Moment hierarchy for the transverse-field Ising antiferromagnet on the triangle-decorated fluorite net, J = (1, 1, 1), h = 1.5

Spins 1/2 with Pauli matrices X, Y, Z sit on the infinite fluorite net with an extra site joined to both ends of every bond. Its 3D cell has eleven sites (A, B1, B2, C1 to C8), and B1(1,0,0) is B1 shifted by (1,0,0) cells. Each cell's 24 bonds form three symmetry classes:
class 1, J₁ = 1: A–B1, A–B1(1,0,0), A–B1(0,1,0), A–B1(0,0,−1), A–B2, A–B2(−1,0,0), A–B2(0,−1,0), A–B2(0,0,1) (original bonds, making a connected net)
class 2, J₂ = 1: A–C1, A–C2, A–C3(0,0,−1), A–C4, A–C5, A–C6, A–C7, A–C8 (making eight-arm stars)
class 3, J₃ = 1: B1–C2(−1,0,0), B1–C3, B1–C5(0,−1,0), B1–C8, B2–C1(1,0,0), B2–C4(0,1,0), B2–C6, B2–C7(0,0,−1) (making four-arm stars)
H = Σ J ZᵢZⱼ − h Σ Xᵢ counts each bond once, with h = 1.5. Bound the ground-state energy per site, e.

Bounds and proved ranges are rounded outwards (lower ends down, upper ends up). Gaps and percentages come from the printed numbers.

Let z₁, z₂, z₃ be the means of ⟨ZZ⟩ over each class and x(A), x(B), x(C) those of ⟨X⟩ over each letter's sites. Then e = (8/11)z₁ + (8/11)z₂ + (8/11)z₃ − (3/22)x(A) − (3/11)x(B) − (12/11)x(C). Squares give a first bound. Products are symmetrized, so that anticommuting strings cancel, and a string outside H is bounded by ±1.
Call A site 0 and B1, B2, B1(1,0,0), B1(0,1,0), B1(0,0,−1), B2(−1,0,0), B2(0,−1,0), B2(0,0,1), C1, C2, C4, C5, C6, C7, C8, C3(0,0,−1) sites 1 to 16, with T₁ = Z₀Z₁+Z₀Z₂+Z₀Z₃+Z₀Z₄+Z₀Z₅+Z₀Z₆+Z₀Z₇+Z₀Z₈, T₂ = Z₀Z₉+Z₀Z₁₀+Z₀Z₁₁+Z₀Z₁₂+Z₀Z₁₃+Z₀Z₁₄+Z₀Z₁₅+Z₀Z₁₆ and T₃ = X₀. For V = −1.26 − 0.09 T₁ + T₃,
  0 ≤ V² = 1.5876 + 0.2268 T₁ − 2.52 T₃ + 0.0081 T₁² − 0.18 T₁T₃ + T₃².
On average T₁ = 8z₁, T₃ = x(A), T₁² ≤ 64, T₁T₃ = 0 and T₃² = 1, so 1.8144 z₁ − 2.52 x(A) ≥ −3.106.
Call B1 site 0 and A, A(−1,0,0), A(0,−1,0), A(0,0,1), C3, C8, C2(−1,0,0), C5(0,−1,0) sites 1 to 8, with T₁ = Z₀Z₁+Z₀Z₂+Z₀Z₃+Z₀Z₄, T₂ = Z₀Z₅+Z₀Z₆+Z₀Z₇+Z₀Z₈ and T₃ = X₀. For V = −1.26 − 0.19 T₁ + T₃,
  0 ≤ V² = 1.5876 + 0.4788 T₁ − 2.52 T₃ + 0.0361 T₁² − 0.38 T₁T₃ + T₃².
On average T₁ = 4z₁, T₃ = x(B), T₁² ≤ 16, T₁T₃ = 0 and T₃² = 1, so 1.9152 z₁ − 2.52 x(B) ≥ −3.1652.
Call C1 site 0 and A, B2(−1,0,0) sites 1 to 2, with T₁ = Z₀Z₁, T₂ = Z₀Z₂ and T₃ = X₀. For V = −1.16 − 0.67 T₁ − 0.67 T₂ + T₃,
  0 ≤ V² = 1.3456 + 1.5544 T₁ + 1.5544 T₂ − 2.32 T₃ + 0.4489 T₁² + 0.8978 T₁T₂ − 1.34 T₁T₃ + 0.4489 T₂² − 1.34 T₂T₃ + T₃².
On average T₁ = z₂, T₂ = z₃, T₃ = x(C), T₁² = 1, T₁T₂ = z₁, T₁T₃ = 0, T₂² = 1, T₂T₃ = 0 and T₃² = 1, so 0.8978 z₁ + 1.5544 z₂ + 1.5544 z₃ − 2.32 x(C) ≥ −3.2434.
Multiplying by 0.05411, 0.1082 and 0.4679 and adding gives e ≥ −2.02813 + R, with the remainder R = 0.0018 z₁ − 0.00004 z₂ − 0.00004 z₃ − 0.000007 x(A) − 0.00007 x(B) − 0.00539 x(C) (rounded away from zero). Since z₁ ≥ −1, z₂ ≤ 1, z₃ ≤ 1, x(A) ≤ 1, x(B) ≤ 1 and x(C) ≤ 1, R ≥ −0.00735. So e ≥ −2.0355.

Any state bounds e from above. These repeat a unit along the given cell vectors, perhaps with commuting or disjoint gates on top, so that interval arithmetic can evaluate them on the infinite lattice.
optimized unit | repeated by | e ≤
eleven unentangled spins | (1,0,0) (0,1,0) (0,0,1) | −1.8817
eleven spins with 24 commuting gates exp(−iθSᶻSᶻ), one a bond, in local axes | (1,0,0) (0,1,0) (0,0,1) | −1.8941
one 11-site cluster | (1,0,0) (0,1,0) (0,0,1) | −1.8881
one 16-site and six 1-site clusters joined by four 4-site gates | (1,0,0) (1,−1,1) (0,1,1) | −1.8956

The matrix ⟨P†Q⟩ over any list of operators is positive semidefinite in every state. A ground state averaged over symmetries keeps its energy, so entries can be equated under translations and 48 point operations, and many vanish or coincide by spin symmetries and time reversal. Optimizing over the remaining entries, or moments, is a semidefinite program, whose dual certificate is verified in interval arithmetic. Lists are centred on A, B1 and C1, with 1 included, and reach is the sum of an operator's sites' distances from the centre, in bonds. For example, with A, B1, C1, B2 as sites 0 to 3, the matrix's real part includes
P \ Q | Z₀ | Z₁ | Z₂ | Z₃ | iY₀
Z₀ | 1 | z₁ | z₂ | z₁ | x(A)
Z₁ | z₁ | 1 | ⟨Z₁Z₂⟩ | ⟨Z₁Z₃⟩ | 0
Z₂ | z₂ | ⟨Z₁Z₂⟩ | 1 | ⟨Z₂Z₃⟩ | 0
Z₃ | z₁ | ⟨Z₁Z₃⟩ | ⟨Z₂Z₃⟩ | 1 | 0
iY₀ | x(A) | 0 | 0 | 0 | 1

rung | operators added (how many at each centre) | moments | e ≥ | relative gap to −1.8956 | seconds
1 | X, Y, Z to reach 1 (51+27+9); H's own bond strings to reach 1 (16+8+2) | 67 | −1.9448 | 2.6% | <0.1
2 | X, Y, Z to reach 2 (159+177+69); H's own bond strings to reach 4 (96+96+36) | 510 | −1.9351 | 2.1% | 1
3 | other Pauli strings on bonds to reach 2 (192+96+24) | 1262 | −1.9005 | 0.26% | 4
4 | other Pauli strings on bonds to reach 3 (576+544+184) | 3143 | −1.8988 | 0.17% | 35

Starting from rung 3's −1.9005, each group of operators is either dropped or extended by one shell, and the extensions' gains were used to choose rung 4:
operators | e ≥ if dropped | next reach (how many) | moments | e ≥ if extended
X, Y, Z | −1.9038 | 3 (519+429+258) | 2321 | −1.9000
H's own bond strings | −1.9030 | 5 (240+216+114) | 1862 | −1.9005
other Pauli strings on bonds | −1.9351 | 3 (576+544+184) | 3143 | −1.8988
Dropping other Pauli strings on bonds costs most, 0.0346 or 706% of that rung's gap. Of the extensions that were run, that of other Pauli strings on bonds gains most, 0.0017 or 35% of that rung's gap.

Rung 4 raises the −2.0355 worked out above to −1.8988, with a separate certificate that isn't printed. So −1.8988 ≤ e ≤ −1.8956, which is 0.0139 to 0.0171 below the unentangled state's −1.8817. Minimizing and maximizing a mean under rung 3 and e ≤ −1.8956 bounds it too.
symmetry-averaged mean | rung 4, uncertified | best trial state | proved range
z₁ | −0.829 | −0.850 | −0.902 to −0.725
z₂ | −0.068 | −0.062 | −0.169 to 0.029
z₃ | −0.008 | 0.002 | not run
x(A) | 0.254 | 0.215 | not run
x(B) | 0.461 | 0.448 | not run
x(C) | 0.990 | 0.992 | 0.970 to 0.998
ZZ on A–C3 (2 steps) | −0.051 | not run | −0.146 to 0.052
ZZ on A–A(1,0,0) (2 steps) | 0.919 | not run | 0.786 to 0.978
ZZ on A–B1(1,1,0) (3 steps) | −0.824 | not run | −0.906 to −0.685
ZZ on A–C1(0,1,0) (3 steps) | −0.053 | not run | not run

At other values of h, rung 3 and a state with commuting gates, its repeating unit and angles chosen afresh for each row, give these bounds, beside some of the rung's uncertified means:
h | e ≥ | e ≤ | relative gap | x(A) | x(B) | x(C) | ZZ on A–C3
0 | −0.7273 | −0.7272 | 0.014% | 0.00 | 0.00 | 0.00 | 0.10
0.5 | −1.1022 | −1.0998 | 0.22% | 0.10 | 0.20 | 0.99 | −0.04
1 | −1.4937 | −1.4893 | 0.30% | 0.18 | 0.34 | 0.99 | −0.04
2 | −2.3214 | −2.3127 | 0.38% | 0.37 | 0.57 | 0.99 | −0.04
2.5 | −2.7560 | −2.7446 | 0.42% | 0.48 | 0.67 | 0.99 | −0.04
3.5 | −3.6646 | −3.6469 | 0.49% | 0.71 | 0.83 | 0.99 | −0.02